Temple and Schur bounds for Fe₅ as an edge-capped cubane

All 5 sites are Fe³⁺ (s = 5/2). H = Σ J Sᵢ·Sⱼ over 8 bonds (model values, cm⁻¹):
J = 70 on 2–5
J = 60 on 1–5
J = 45 on 1–3
J = 40 on 1–4, 2–3, 2–4
J = 10 on 1–2, 3–4
Bound E(S), the lowest energy of total spin S, and find the ground state's spin.

Bounds are rounded outwards (lower ones down, upper ones up), and the squared elements w and the terms of Schur's sum are rounded up. Errors and differences come from the printed numbers.

With S(…) summing spins, H is H₀ = 10 S₁·S₂ + 10 S₃·S₄ + 40 S(1,2)·S(3,4,5) plus V = 5 S₁·S₃ + 20 S₁·S₅ + 30 S₂·S₅. If S(1,2), S(3,4) and S(3,4,5) have spins a, b and c, H₀ has Kambe's levels ε = −15 a(a+1) + 5 b(b+1) − 20 c(c+1) + 20 S(S+1) − 175. Piece by piece,
  20 S₅·S(1,2) ≥ −20×(5/2)×(5 + 1) = −300
  5 S₁·S₃ ≥ −5×(5/2)×(5/2 + 1) = −43.75
  10 S₂·S₅ ≥ −10×(5/2)×(5/2 + 1) = −87.5
Pairs in several pieces get their full J: 20 + 10 = 30 on 2–5. So V ≥ −300 − 43.75 − 87.5 = −431.25.

By Weyl, a sector's nth level is at least its nth ε − 431.25; ρ is this bound for n = 2. Its first Kambe state has ⟨H⟩ = η ≥ E, where each bond of V adds J × projection factors × the dot product of the groups it joins. V's squared elements w to other states follow from 6j symbols, and only nonzero ones are listed. Temple gives E ≥ η − Σw/(ρ − η) if η < ρ. The Schur complement gives E ≥ L if L < ρ and Σ w/(ε − 431.25 − L) ≤ η − L.

S = 5/2, 111 multiplets: (a, b, c) = (5, 5, 15/2) at ε = −1575, (5, 4, 13/2) at −1325, (5, 5, 13/2) at −1275, (4, 4, 13/2) at −1175, …
  η = −1575 + 5×(1/2)×(1/3)×(−85/2) + 20×(1/2)×(1/3)×(−85/2) + 30×(1/2)×(1/3)×(−85/2) = −23575/12, between −1964.584 and −1964.583, and ρ = −1756.25.
  To (5, 4, 13/2) at −1325: w = 5²×25/42 < 14.89
  To (5, 5, 13/2) at −1275: w = (5 − 2×20 − 2×30)²×25/126 < 1791
  To (4, 4, 13/2) at −1175: w = 5²×25/14 < 44.65
  To (4, 5, 13/2) at −1125: w = (5 − 2×20 + 2×30)²×25/42 < 372.1
  Temple: E ≥ −1964.584 − 2222.64/208.333 ≥ −1975.26.
  Schur: L = −1972.4 works, as 14.89/216.15 + 1791/266.15 + 44.65/366.15 + 372.1/416.15 ≤ 0.069 + 6.73 + 0.122 + 0.895 = 7.816 ≤ 7.816.

S = 3/2, 84 multiplets: (a, b, c) = (5, 4, 13/2) at ε = −1425, (5, 5, 13/2) at −1375, (5, 3, 11/2) at −1205, (5, 4, 11/2) at −1165, …
  η = −1425 + 5×(1/2)×(4/13)×(−75/2) + 20×(1/2)×(5/13)×(−75/2) + 30×(1/2)×(5/13)×(−75/2) = −47175/26, between −1814.4231 and −1814.423, and ρ = −1806.25.
  To (5, 5, 13/2) at −1375: w = 5²×1875/2704 < 17.336
  To (5, 3, 11/2) at −1205: w = 5²×175/234 < 18.697
  To (5, 4, 11/2) at −1165: w = (5 − 2×20 − 2×30)²×175/1352 < 1168.2
  To (5, 5, 11/2) at −1115: w = 5²×25/24336 < 0.025683
  To (4, 3, 11/2) at −1055: w = 5²×175/54 < 81.019
  To (4, 4, 11/2) at −1015: w = (5 − 2×20 + 2×30)²×175/312 < 350.57
  To (4, 5, 11/2) at −965: w = 5²×25/5616 < 0.11129
  Temple: E ≥ −1814.4231 − 1635.958973/8.173 ≥ −2014.59, worse than Weyl's −1856.25.
  Schur: L = −1821.98 works, as 17.336/15.73 + 18.697/185.73 + 1168.2/225.73 + 0.025683/275.73 + 81.019/335.73 + 350.57/375.73 + 0.11129/425.73 ≤ 1.1021 + 0.1007 + 5.1753 + 0.0001 + 0.2414 + 0.9331 + 0.0003 = 7.553 ≤ 7.5569.

S = 7/2, 120 multiplets: (a, b, c) = (5, 5, 15/2) at ε = −1435, (4, 5, 15/2) at −1285, (5, 4, 13/2) at −1185, (5, 5, 13/2) at −1135, …
  η = −1435 + 5×(1/2)×(1/3)×(−39) + 20×(1/2)×(1/3)×(−39) + 30×(1/2)×(1/3)×(−39) = −1792.5, and ρ = −1716.25.
  To (4, 5, 15/2) at −1285: w = (5 + 20 − 30)²×119/144 < 20.66
  To (5, 4, 13/2) at −1185: w = 5²×153/112 < 34.16
  To (5, 5, 13/2) at −1135: w = (5 − 2×20 − 2×30)²×51/112 < 4110
  To (4, 4, 13/2) at −1035: w = 5²×34/21 < 40.48
  To (4, 5, 13/2) at −985: w = (5 − 2×20 + 2×30)²×34/63 < 337.4
  Temple: E ≥ −1792.5 − 4542.7/76.25 ≥ −1852.08.
  Schur: L = −1810.69 works, as 20.66/94.44 + 34.16/194.44 + 4110/244.44 + 40.48/344.44 + 337.4/394.44 ≤ 0.219 + 0.176 + 16.814 + 0.118 + 0.856 = 18.183 ≤ 18.19.

Diagonalization certifies −1969.7400 ≤ E(5/2) ≤ −1969.7399. Errors from that upper end, relative to η − E ≈ −1964.583 + 1969.7399 = 5.1569, with Schur and Ritz keeping the lowest Kambe states exactly:
  Weyl: ≥ −2006.25 (708%)
  Temple: ≥ −1975.26 (107%)
  1 state: ≥ −1972.4 (52%), ≤ −1964.583 (100%)
  2 states: ≥ −1972.41 (52%), ≤ −1964.63 (99.1%)
  3 states: ≥ −1970.08 (6.6%), ≤ −1968.95 (15%)
  5 states: ≥ −1969.788 (0.93%), ≤ −1969.63 (2.1%)
  9 states: ≥ −1969.7494 (0.18%), ≤ −1969.717 (0.44%)
  17 states: ≥ −1969.7406 (0.014%), ≤ −1969.7385 (0.027%)
Schur's bound holds at every size, but need not rise with it.
Second-order perturbation theory, −1964.583 − 14.89/250 − 1791/300 − 44.65/400 − 372.1/450 ≈ −1971.55, is too low by 35% of η − E.

For other spins Weyl gives E(1/2) ≥ −1696.25 from (5, 3, 11/2), E(9/2) ≥ −1686.25 from (5, 5, 15/2), E(11/2) ≥ −1466.25 from (5, 5, 15/2), and no less for the rest. So S = 5/2 is lowest, by between −1821.98 + 1969.7399 = 147.7599 and −1814.423 + 1969.74 = 155.317 cm⁻¹.